Delsarte–Yudin bounds for 88 axes on ℝP³ with the Riesz repulsion 1/r⁶

N = 88 undirected axes in ℝ⁴ act as classical particles. Two at an angle θ have the distance r = sin θ. (As unit quaternions they are orientations of a rigid body, and θ is half the rotation angle.) The energy E sums 1/r⁶ over all 3828 pairs, and E₀ is its minimum.

Bounds are rounded outwards (lower ones down, upper ones up). Gaps come from the printed bounds, and shares of the gap are rounded so that they add up.

With t = cos²θ, a pair has f(t) = 1/(1 − t)³. The zonal polynomials of ℝP³ are P₁ = (4t − 1)/3, P₂ = (16t² − 12t + 1)/5, P₃ = (64t³ − 80t² + 24t − 1)/7, P₄ = (256t⁴ − 448t³ + 240t² − 40t + 1)/9, P₅ = (1024t⁵ − 2304t⁴ + 1792t³ − 560t² + 60t − 1)/11, P₆ = (4096t⁶ − 11264t⁵ + 11520t⁴ − 5376t³ + 1120t² − 84t + 1)/13, … By the addition theorem, each structure factor S_k = 1 + (1/44) Σ_pairs P_k(t) is a sum of squares. For h = Σ c_k P_k,
E = 3872 c₀ − 44 h(1) + Σ_pairs (f − h) + 44 Σ_(k≥1) c_k S_k,
so E₀ ≥ 3872 c₀ − 44 h(1) if h ≤ f and c₁, c₂, … ≥ 0.

Where should h touch f? The uniform moments are ⟨t^j⟩ = 1/4, 1/8, 5/64, 7/128, 21/512, 33/1024, 429/16384, … If S₁ to S_m vanished, a particle's 87 partners would have Σ t^j = 88⟨t^j⟩ − 1 = 21, 10, 47/8, 61/16, 167/64, 235/128, 2671/2048, … up to j = m. Rule m, the Gauss or Radau quadrature for these sums, puts w partners at each root t of a polynomial. As f's derivatives are nonnegative, its Hermite interpolant there is an h ≤ f. Each has c_k ≥ 0, and proves E₀ ≥ 44 Σ w f. The last column is the rule's own 1 + Σ w P_(m+1)(t), which no real configuration can make negative. All entries are calculated from the unrounded t and w.
m | polynomial | t (w) | f(t) | lower bound | S_(m+1)
1 | 29t − 7 | 7/29 (87) | 2.290 | 8767 | −16
2 | t(21t − 10) | 0 (42.9), 10/21 (44.1) | 1.000, 6.958 | 15388 | −10
3 | 312t² − 219t + 17 | 0.089 (61.69), 0.613 (25.31) | 1.322, 17.26 | 22810 | −6.6
4 | t(136t² − 124t + 21) | 0 (27.76), 0.225 (42.61), 0.687 (16.63) | 1.000, 2.146, 32.61 | 29104 | −3.8
5 | 424t³ − 460t² + 117t − 4 | 0.040 (43.48), 0.325 (30.57), 0.720 (12.94) | 1.132, 3.249, 45.41 | 32392 | −0.51
6 | t(64t³ − 72t² + 20t − 1) | 0 (11), 0.064 (34.88), 0.339 (28.49), 0.722 (12.62) | 1.000, 1.219, 3.460, 46.70 | 32632 | 5.9
At m = 7, 128t⁴ + 280t³ − 420t² + 115t − 4 has a root outside (0, 1). Rule 6 has S₈ = 0, S₉ = −2.3, S₁₀ = 3.1, S₁₁ = −0.48, S₁₂ = 2.4.

For an explicit h of degree 5, round the nodes to 0.04, 0.04, 0.32, 0.32, 0.72, 0.72 (doubled where h is tangent). Calculated unrounded and shown to 4 decimals, f's divided differences are
order 0: 1.1303, 1.1303, 3.1803, 3.1803, 45.5539, 45.5539
order 1: 3.5321, 7.3216, 14.0309, 105.934, 488.0779
order 2: 13.5339, 23.9617, 229.7577, 955.3597
order 3: 37.2419, 302.6413, 1814.005
order 4: 390.2932, 2222.5937
order 5: 2694.5596
h = 1.1303 + 3.5321(t − 0.04) + 13.5339(t − 0.04)² + 37.2419(t − 0.04)²(t − 0.32) + 390.2932(t − 0.04)²(t − 0.32)² + 2694.5596(t − 0.04)²(t − 0.32)²(t − 0.72)
= 0.7377 + 18.1867t − 266.7232t² + 1571.2861t³ − 3489.8726t⁴ + 2694.5596t⁵
= 14.3673 + 91.8597 P₁ + 153.9783 P₂ + 148.5704 P₃ + 90.453 P₄ + 28.9455 P₅.
Here f − h = (t − 0.04)²(t − 0.32)²(t − 0.72)² f⁽⁶⁾(ξ)/720 ≥ 0, h(1) = 528.174 and E₀ ≥ 32390.

Rule 6 violates S₉ ≥ 0. Linear programs go further, with h ≤ f proved in interval arithmetic.
degree | k > 6 held at S_k ≈ 0 | nearest shells t (w) with w ≥ 0.01, uncertified | lower bound | next S_k ≤ −0.002 (k ≤ 22) | seconds
9 | 8, 9 | 0.151 (16.28), 0.363 (24.03), 0.725 (12.25) | 32877 | S₁₀ = −1.1 | 0.1
10 | 8, 9, 10 | 0.224 (15.01), 0.384 (19.03), 0.727 (12.06) | 32986 | S₁₃ = −0.93 | 0.1
13 | 8, 9, 10, 13 | 0.233 (14.94), 0.387 (18.34), 0.727 (12.04) | 32993 | S₁₆ = −0.89 | 0.1
16 | 8, 9, 10, 13, 16 | 0.236 (14.77), 0.387 (18.12), 0.727 (12.04) | 32994 | – | 0.1

The best of 1000 numerical descents has, numerically, 24 kinds of site, with t from 0 to 0.774. Its verified energy gives 32994 ≤ E₀ ≤ 33884. Relative to the upper bound, the gap is 74% at degree 1, 55% at 2, 33% at 3, 14% at 4, 4.4% at 5, 3.7% at 6, 3.0% at 9, 2.7% at 10, 2.6% at 13 and 2.6% at 16.

Of the remaining gap of 890, Σ (f − h) supplies 58.3% (all shares are uncertified, and from unrounded values). Here the trial's pairs are assigned to the relaxed optimum's nearest shell in t:
r | partners, relaxed | partners, trial | share of gap
0.523 | 12.0 | 12.23 | 52.7%
0.783 | 18.1 | 17.55 | 5.2%
0.874 | 14.8 | 14.55 | 0.3%
0.964 | 15.3 | 16.32 | 0.1%
0.983 | 20.2 | 15.91 | under 0.1%
1.000 | 6.57 | 10.45 | under 0.1%
The S_k supply 41.7%, with 7.1% from those that the next table leaves out. Forbidding P_k at degree 16 adds the last column to the relative gap. A 0 means zero within the solvers' tolerance.
k | c_k | relaxed S_k | trial S_k | share of gap | loss
1 | 92.8 | 0 | 0.0042 | 1.9% | 84%
2 | 154 | 0 | 0.0028 | 2.1% | 67%
4 | 91.1 | 0 | 0.0037 | 1.7% | 28%
5 | 30.1 | 0 | 0.045 | 6.8% | 10%
6 | 0 | 0.44 | 0.84 | 0% | 0
7 | 0 | 4.9 | 3.9 | 0% | 0
8 | 7.69 | 0 | 0.40 | 15.1% | 0.92%
9 | 7.92 | 0 | 0.18 | 7.0% | 0.91%

No slack term can exceed the gap, so a ground state has every r ≥ 0.3 (by interval bounds on the last f − h; the trial's least is 0.475) and S₁ ≤ 890/(44c₁) ≤ 0.22.